Rydberg blockade on a 10-site patch of the triangular lattice, at detuning Δ = 1

10 atoms sit on a triangular grid of spacing 1 (dots are empty):
   .   .   1
 2   3   4   5
   6   7   8
 .   9  10   .
A radius of 1.3 blockades 18 pairs: 1–4, 1–5, 2–3, 2–6, 3–4, 3–6, 3–7, 4–5, 4–7, 4–8, 5–8, 6–7, 6–9, 7–8, 7–9, 7–10, 8–10, 9–10. No such pair may be doubly excited. In units of half the Rabi frequency, H = −Σ σˣᵢ − Δk on the allowed configurations, where k counts excited atoms and Δ = 1. Bound the lowest energy E₀.

Bounds, including those on Hψ/ψ, ⟨k⟩ and the cliques' levels, are rounded outwards (lower ones down, upper ones up). Widths come from the printed bounds.

Keeping the blockade only inside the cliques {1,4,5}, {2,3,6}, {7,8,10}, {9} enlarges the space, which can only lower the energy. Each clique is then a superatom whose drive grows as √size, with lowest level −(1 + √(1 + 4×3))/2 > −2.303 and −(1 + √(1 + 4×1))/2 > −1.619, so E₀ ≥ −3×2.303 − 1.619 = −8.528.

Off-diagonal elements are ≤ 0, so E₀ ≥ min Hψ/ψ for any ψ > 0 (Barta). The N(k) configurations with k excitations leave at most F(k) atoms free to be excited. Take ψ = 0.86ᵏ. Then Hψ/ψ (last column) is lowest for an excited set that leaves the most free:
k | N | such a set | its free atoms | F | −k/0.86 − k − 0.86F ≥
0 | 1 | {} | {1…10} | 10 | −8.6
1 | 10 | {1} | {2,3,6…10} | 7 | −8.19
2 | 27 | {1,2} | {7,8,9,10} | 4 | −7.77
3 | 21 | {1,8,9} | {2,3} | 2 | −8.21
4 | 2 | {1,2,8,9} | {} | 0 | −8.66
So this ψ gives E₀ ≥ −8.66. From above, ψ = 0.85ᵏ weights the rows by N×0.7225ᵏ ≈ 1, 7.23, 14.1, 7.92, 0.545. The unrounded weights give ⟨k⟩ ≥ 1.993, so E₀ ≤ −(1 + 2/0.85)⟨k⟩ ≤ −6.68.

Now let ψ be any function of k. Barta gives E₀ ≥ −8.14 if every ratio r(k) = ψ(k+1)/ψ(k) has F(k)r(k) ≤ 8.14 − k − k/r(k−1). Rounding each down:
  r(0) = 8.14/10 → 0.814
  r(1) = (8.14 − 1 − 1/0.814)/7 → 0.844
  r(2) = (8.14 − 2 − 2/0.844)/4 → 0.942
  r(3) = (8.14 − 3 − 3/0.942)/2 → 0.977
and finally 8.14 − 4 − 4/0.977 ≈ 0.046 ≥ 0. This is a tridiagonal eigenproblem with squared off-diagonals (k+1)F(k) = 10, 14, 12, 8. Rayleigh's upper bound replaces F(k) by its mean (k+1)N(k+1)/N(k), giving 10, 2²×27/10 ≈ 10.8, 3²×21/27 ≈ 7.00, 4²×2/21 ≈ 1.52.

Or each excited atom brings its own factor:
atoms | neighbours | factor | true occupation ≈
1 | 1: {4,5} | 1.1 | 0.60
2 | 2: {3,6} | 0.85 | 0.35
5 | 5: {1,4,8} | 0.57 | 0.05
9 | 9: {6,7,10} | 1.1 | 0.54
10 | 10: {7,8,9} | 0.63 | 0.07
3 | 3: {2,4,6,7} | 0.85 | 0.26
6 | 6: {2,3,7,9} | 0.63 | 0.03
8 | 8: {4,5,7,10} | 1.1 | 0.51
4 | 4: {1,3,5,7,8} | 0.57 | 0.02
7 | 7: {3,4,6,8,9,10} | 0.5 | 0.02
Of the 61 configurations, none is worse than the first of these three:
  {2,5,7} excited, none free: −3 − 1/0.85 − 1/0.57 − 1/0.5 ≥ −7.931
  {5,6,10} excited, none free: −3 − 1/0.57 − 2/0.63 ≥ −7.929
  {4,6,10} excited, none free: −3 − 1/0.57 − 2/0.63 ≥ −7.929
So E₀ ≥ −7.931, against −8.66 with one factor.

Barta's and Rayleigh's bounds, each optimized separately, with parameters counted after symmetry and widths relative to the 3.0841 that driving provably gains below −4:
  ψ(k), from the two tridiagonal eigenvalues (4 parameters): [−8.1304, −6.7384], 45%
  a factor per excited atom (10 parameters): [−7.9084, −7.0524], 28%
  × a function of k (13 parameters): [−7.5283, −7.0624], 15%
  × a factor per free atom (21 parameters): [−7.1682, −7.0812], 2.8%
  × pair factors at distance 2 in the blockade graph (33 parameters): [−7.1320, −7.0824], 1.6%
  eigenvector (all 61 configurations): [−7.0842, −7.0841]

Eigenvectors also give E₀ ≥ −6.5066 at Δ = 0.75 and −7.7334 at 1.25. By concavity in Δ, the ground state's ⟨k⟩ lies between 4(7.0841 − 6.5066) = 2.31 and 4(7.7334 − 7.0841) = 2.5972.